Is there a gap in a qutrit chain with the moves 01 ↔ 20 ↔ 21, 10 ↔ 22 and 11 ↔ 12?

Each site of an infinite chain has the states |0⟩, |1⟩, |2⟩, and H = Σhᵢ, where hᵢ acts on 2 consecutive sites as P₁ + P₂ + P₃ + P₄, with orthogonal projectors on
P₁: |01⟩ − 2|20⟩ + 2|21⟩
P₂: 3|10⟩ − 2|22⟩
P₃: 2|11⟩ − 3|12⟩
P₄: |02⟩
Bound Δ, the infimum of the positive spectrum over all finite defects and domain walls between zero-energy states.

All bounds are rounded outwards (lower ones down, upper ones up). The percentage width comes from the printed bounds, as does the percentage after “at least”, which is rounded down.

Up to period 3, the repeating pattern on which no term acts is 0.

Upper bounds. H maps a finite defect in such patterns only to other shapes and positions of it, and any positive level among these is at least Δ (z is the Bloch phase per step, tried at ±1). A search of hundreds of defects for low levels gave this example:
- …000 20121 000… reaches more than 1000 shapes. Keeping 3, 10, 40, 200, 1000 of them, always adding the narrowest neighbour (widths up to 5, 5, 5, 6, 7), and minimizing ⟨H²⟩/⟨H⟩, which ignores zero modes, gives Δ ≤ 1.77, 0.787, 0.423, 0.309, 0.271, the last at z = 1.

On 3 sites, h₁+h₂ splits the strings on which it acts into connected classes:
001 020 021: [[1,−2,2], [−2,13,−4], [2,−4,13]]/9, characteristic polynomial (x − 1)(9x² − 18x + 1), eigenvalues (3 − 2√2)/3, 1, (3 + 2√2)/3
002: 1
010 022 102 200 210 222: [[94,−54,0,−26,26,0], [−54,153,0,0,0,0], [0,0,198,0,0,−54], [−26,0,0,52,−52,0], [26,0,0,−52,133,−54], [0,0,−54,0,−54,72]]/117, characteristic polynomial 2197x⁶ − 13182x⁵ + 29705x⁴ − 30940x³ + 14796x² − 2864x + 144, eigenvalues 0.0753, 0.325, 0.590, 1.41, …
the 16 strings connected to 011: eigenvalues 0 (×2), 0.0184, 0.0392, 0.377, 0.488, …

Lower bounds. Let εₘ be the least nonzero level of m consecutive terms with open ends. Terms more than 1 apart commute, so their products are ≥ 0, and ‖h‖ ≤ 1. Squaring the block and adding its translates, as Knabe did, then gives Δ ≥ (mεₘ − 1)/(m − 1), which no length below makes positive. More flexibly, a semidefinite program makes Σᵢⱼhᵢhⱼ/(m − |i − j|) − γΣhᵢ/m + Y⊗1 − 1⊗Y ≥ 0 on the block, where Y acts on the excited states of m − 1 terms, within each class of strings that they connect. Over all translates Y cancels and only distant products are missing, so H² ≥ γH and Δ ≥ γ.
m | largest matrix | εₘ ≥ | in the class of | unknowns in Y | γ | seconds
2 | 16 | 0.0183 | 011 | 4 | fails (≈ −0.93) | 0.02
3 | 76 | 0.0134 | 0010 | 133 | 0.0196 | 0.1
4 | 238 | 0.0450 | 00010 | 2933 | 0.172 | 6

What mattered at m = 3. Each version of that inequality is limited by a worst block state (uncertified), whose products at distance 0, 1, … add up to about the best γ, in units of its energy. With Y = 0 it has 1, 50, 49% of its energy on successive terms, whereas Y forces equal shares.
version | % of its energy in the leading parts of h | products by distance | γ
Y = 0 | P₃: 52, P₁: 29, P₂: 18, P₄: 1 | 1.000, −1.480, 0.003 | none
no products beyond distance 1 | P₁: 33, P₂: 25, P₄: 22, P₃: 20 | 1.000, −1.354 | none
full | P₁: 34, P₂: 22, P₃: 22, P₄: 22 | 1.0000, −1.0585, 0.0781 | 0.0196

So 0.172 ≤ Δ ≤ 0.271, a width of 37% of the upper bound. The level ε₄ ≤ 0.0451, with 4, 28, 46, 22% of its energy on successive terms, lies at least 73% below Δ: the ends put it inside the bulk gap.